Mean-field theory and entanglement in a compass model in a field on a triangle with a tail

Each site has a spin ½ with Pauli matrices X, Y, Z, and a string is a product of these. Is the lowest energy of a product of single-site states also a lower bound on the lowest eigenvalue E₀?
  H = −X₁X₂ − Y₁Y₃ − Z₂Z₃ − X₃X₄ − Z₁ − Z₂ − Z₃ − Z₄

Bounds are rounded outwards (lower ones down, upper ones up). Percentages come from the rounded numbers as printed.

Such a product, with Bloch vectors (xᵢ, yᵢ, zᵢ), has the energy E = −x₁x₂ − y₁y₃ − z₂z₃ − x₃x₄ − z₁ − z₂ − z₃ − z₄. Each vector has length at most 1, so with one Lagrange multiplier for each site,
  L = (x₁² + y₁² + z₁²) + 2(x₂² + z₂²) + 2(x₃² + y₃² + z₃²) + (x₄² + z₄²) ≤ 6,
and completing the squares gives
  2E + L + 4 = (x₁ − x₂)² + x₂² + (−x₃ + x₄)² + x₃² + (y₁ − y₃)² + y₃² + (z₁ − 1)² + (z₄ − 1)² + (1/2)(2z₂ − z₃ − 1)² + (3/2)(z₃ − 1)².
So every product of single-site states, and every mixture of them, has E ≥ −(6 + 4)/2 = −5.

Now allow entanglement, and start from the state with Z₁ = Z₂ = Z₃ = Z₄ = 1. With c = cos θ and s = sin θ, U = exp(iθG/2) has U†PU = cP + i·sPG if P anticommutes with G. Apply U in turn for
  G = X₁Y₃, c₁ = 24/25, s₁ = 7/25
  G = X₁Y₂, c₂ = 24/25, s₂ = −7/25
  G = X₃Y₄, c₃ = 24/25, s₃ = −7/25
Only products of the fixed strings have nonzero means in the starting state, so ⟨X₁X₂⟩ = −s₂ = 7/25, ⟨Y₁Y₃⟩ = s₁c₂c₃ = 4032/15625, ⟨Z₂Z₃⟩ = c₁c₂c₃ = 13824/15625, ⟨X₃X₄⟩ = −s₃ = 7/25, ⟨Z₁⟩ = c₁c₂ = 576/625, ⟨Z₂⟩ = c₂ = 24/25, ⟨Z₃⟩ = c₁c₃ = 576/625, ⟨Z₄⟩ = c₃ = 24/25. This gives ⟨H⟩ = −7/25 − 4032/15625 − 13824/15625 − 7/25 − 576/625 − 24/25 − 576/625 − 24/25 ≤ −5.4659. That is 9.3% deeper than the bound on products. So mean-field theory gives no lower bound, and every ground state is entangled.

On any set of mutually anticommuting strings P, Σ⟨P⟩² ≤ 1, because the operator Σ⟨P⟩P has the mean Σ⟨P⟩² and squares to that same number. These inequalities can be added with weights. The weighted sets
  2 × {X₁X₂, Z₂}
  2 × {X₁X₂, Y₁Y₃, Z₁}
  1 × {X₁X₂, Y₁Y₃, Z₂Z₃}
  1 × {Y₁Y₃, Z₂Z₃, X₃X₄}
  2 × {Y₁Y₃, X₃X₄, Z₃}
  2 × {X₃X₄, Z₄}
add up to 5⟨X₁X₂⟩² + 6⟨Y₁Y₃⟩² + 2⟨Z₂Z₃⟩² + 5⟨X₃X₄⟩² + 2⟨Z₁⟩² + 2⟨Z₂⟩² + 2⟨Z₃⟩² + 2⟨Z₄⟩² ≤ 10. By Cauchy–Schwarz, with each squared coupling divided by its coefficient in that sum,
  ⟨H⟩² ≤ 10·(1/5 + 1/6 + 1/2 + 1/5 + 1/2 + 1/2 + 1/2 + 1/2) = 92/3,
so all states have ⟨H⟩ ≥ −2√69/3 ≥ −5.5378.

Hence −5.5378 ≤ E₀ ≤ −5.4659, a gap of 1.3% of the trial energy's depth below the spectrum's mean (at 0). Numerically (uncertified) E₀ ≈ −5.4752, so the lower bound has 87% of the slack.